Replacing an exponential by a rational function for a Gaussian well on the line

(a) A particle on the line has H = −d²/dx² + V with V = x² − 40e^(−x²) (ħ²/2m = 1). E₀ is its lowest energy. Enclose E₀ using only rational arithmetic for the lower bound.
(b) As in (a), with V = x² − 80e^(−x²).
(c) As in (a), with V = x² − 150e^(−x²).

Bounds are rounded outwards (lower ones down, upper ones up). Gaps and percentages come from the rounded numbers as printed.

(a) The ground state has no node, so work among even states.

For real W(x), integrating ‖ψ′ + Wψ‖² by parts gives H = A†A + U, with A = d/dx + W and U = V + W′ − W² (W(0) = 0 leaves no boundary term). As A†A ≥ 0, E₀ ≥ inf U, and a number lies under U if the difference can be written with no negative term. Cutting the series of e^(x²) makes the well deeper, so V may be replaced by a rational function under it.

With V ≥ x² − 40/(1 + x²) and W = 23x/(2(x² + 2)),
  W′ − W² = −23(5x − 2)(5x + 2)/(4(x² + 2)²)
  (x² + 1)(x² + 2)²(U + 103/3) = x⁸ + 118x⁶/3 − 49x⁴/12 − 25x²/12 + 1/3 = (x² − 1/5)²(x⁴ + 125x²/4 + 25/3) + 509x⁶/60 + 13x⁴/300 ≥ 0
so E₀ ≥ −103/3 > −34.334.

With V ≥ x² − 40/(1 + x² + x⁴/2) and W = 47x/(4(x² + 2)),
  W′ − W² = −47(51x² − 8)/(16(x² + 2)²)
  (x² + 2)²(x⁴ + 2x² + 2)(U + 171/5) = x¹⁰ + 201x⁸/5 + 5551x⁶/80 + 5547x⁴/40 − 697x²/40 + 3/5 = (485809/3840)(x² − 48/697)² + x¹⁰ + 201x⁸/5 + 5551x⁶/80 + 46703x⁴/3840 ≥ 0
so E₀ ≥ −171/5 = −34.2.

With V ≥ x² − 40/(1 + x² + x⁴/2 + x⁶/6) and W = 118x/(5(x² + 4)),
  W′ − W² = −118(123x² − 20)/(25(x² + 4)²)
  (x² + 4)²(x⁶ + 3x⁴ + 6x² + 6)(U + 341/10) = x¹² + 451x¹⁰/10 − 7973x⁸/50 + 583x⁶/25 + 4551x⁴/25 + 4236x²/25 = x⁴(x² − 7/3)²(x⁴ + 1493x²/30 + 3367/50) + (89939/1350)x²(x² − 3/2)² + 3437x⁴/225 + 469x²/24 ≥ 0
so E₀ ≥ −341/10 = −34.1.

Upper bound. With the true V, ψ = e^(−ax²/2) has ⟨H⟩ = a/2 + 1/(2a) − 40(a/(a + 1))^(1/2), least near a = 5.69. For a = 11/2, E₀ ≤ 11/4 + 1/11 − 40(11/13)^(1/2) < −33.953.

So −34.100 ≤ E₀ ≤ −33.953, a gap of 5.2% of the kinetic energy (2.84). Numerically (uncertified) E₀ ≈ −33.9632. On the same scale the lower bounds −34.334, −34.200 and −34.100 miss it by 13%, 8.3% and 4.8%, and the upper by 0.36%.

(b) With V ≥ x² − 80/(1 + x²) and W = 33x/(2(x² + 2)),
  W′ − W² = −33(35x² − 4)/(4(x² + 2)²)
  (x² + 1)(x² + 2)²(U + 287/4) = x⁸ + 307x⁶/4 − 2x⁴ + 9x²/4 = (4/9)x²(x² − 9/4)² + x⁸ + 2747x⁶/36 ≥ 0
so E₀ ≥ −287/4 = −71.75.

With V ≥ x² − 80/(1 + x² + x⁴/2) and W = 17x/(x² + 2),
  W′ − W² = −34(3x + 1)(3x − 1)/(x² + 2)²
  (x² + 2)²(x⁴ + 2x² + 2)(U + 573/8) = x¹⁰ + 621x⁸/8 + 551x⁶/4 + 1123x⁴/4 − 30x² + 1 = 225(x² − 1/15)² + x¹⁰ + 621x⁸/8 + 551x⁶/4 + 223x⁴/4 ≥ 0
so E₀ ≥ −573/8 = −71.625.

Upper bound. With the true V, ψ = e^(−ax²/2) has ⟨H⟩ = a/2 + 1/(2a) − 80(a/(a + 1))^(1/2), least near a = 8.27. For a = 8, E₀ ≤ 4 + 1/16 − 80(8/9)^(1/2) = 65/16 − 160√2/3 < −71.362.

So −71.625 ≤ E₀ ≤ −71.362, a gap of 6.4% of the kinetic energy (4.13). Numerically (uncertified) E₀ ≈ −71.3714. On the same scale the lower bounds −71.750 and −71.625 miss it by 9.2% and 6.1%, and the upper by 0.23%.

(c) With V ≥ x² − 150/(1 + x²) and W = 185x/(8(x² + 2)),
  W′ − W² = −185(193x² − 16)/(64(x² + 2)²)
  (x² + 1)(x² + 2)²(U + 2769/20) = x⁸ + 2869x⁶/20 − 489x⁴/64 − 13x²/320 + 1/20 = (x² − 1/8)²(x⁴ + 243x²/5 + 16/5) + 951x⁶/10 + 207x⁴/160 ≥ 0
so E₀ ≥ −2769/20 = −138.45.

With V ≥ x² − 150/(1 + x² + x⁴/2) and W = 47x/(2(x² + 2)),
  W′ − W² = −47(7x − 2)(7x + 2)/(4(x² + 2)²)
  (x² + 2)²(x⁴ + 2x² + 2)(U + 415/3) = x¹⁰ + 433x⁸/3 + 1073x⁶/4 + 3289x⁴/6 − 217x²/6 + 2/3 = (47089/96)(x² − 8/217)² + x¹⁰ + 433x⁸/3 + 1073x⁶/4 + 1845x⁴/32 ≥ 0
so E₀ ≥ −415/3 > −138.3334.

Upper bound. With the true V, ψ = e^(−ax²/2) has ⟨H⟩ = a/2 + 1/(2a) − 150(a/(a + 1))^(1/2), least near a = 11.6. For a = 23/2, E₀ ≤ 23/4 + 1/23 − 150(23/25)^(1/2) = 533/92 − 30√23 < −138.0814.

So −138.3334 ≤ E₀ ≤ −138.0814, a gap of 4.4% of the kinetic energy (5.77). Numerically (uncertified) E₀ ≈ −138.08528. On the same scale the lower bounds −138.4500 and −138.3334 miss it by 6.3% and 4.3%, and the upper by 0.067%.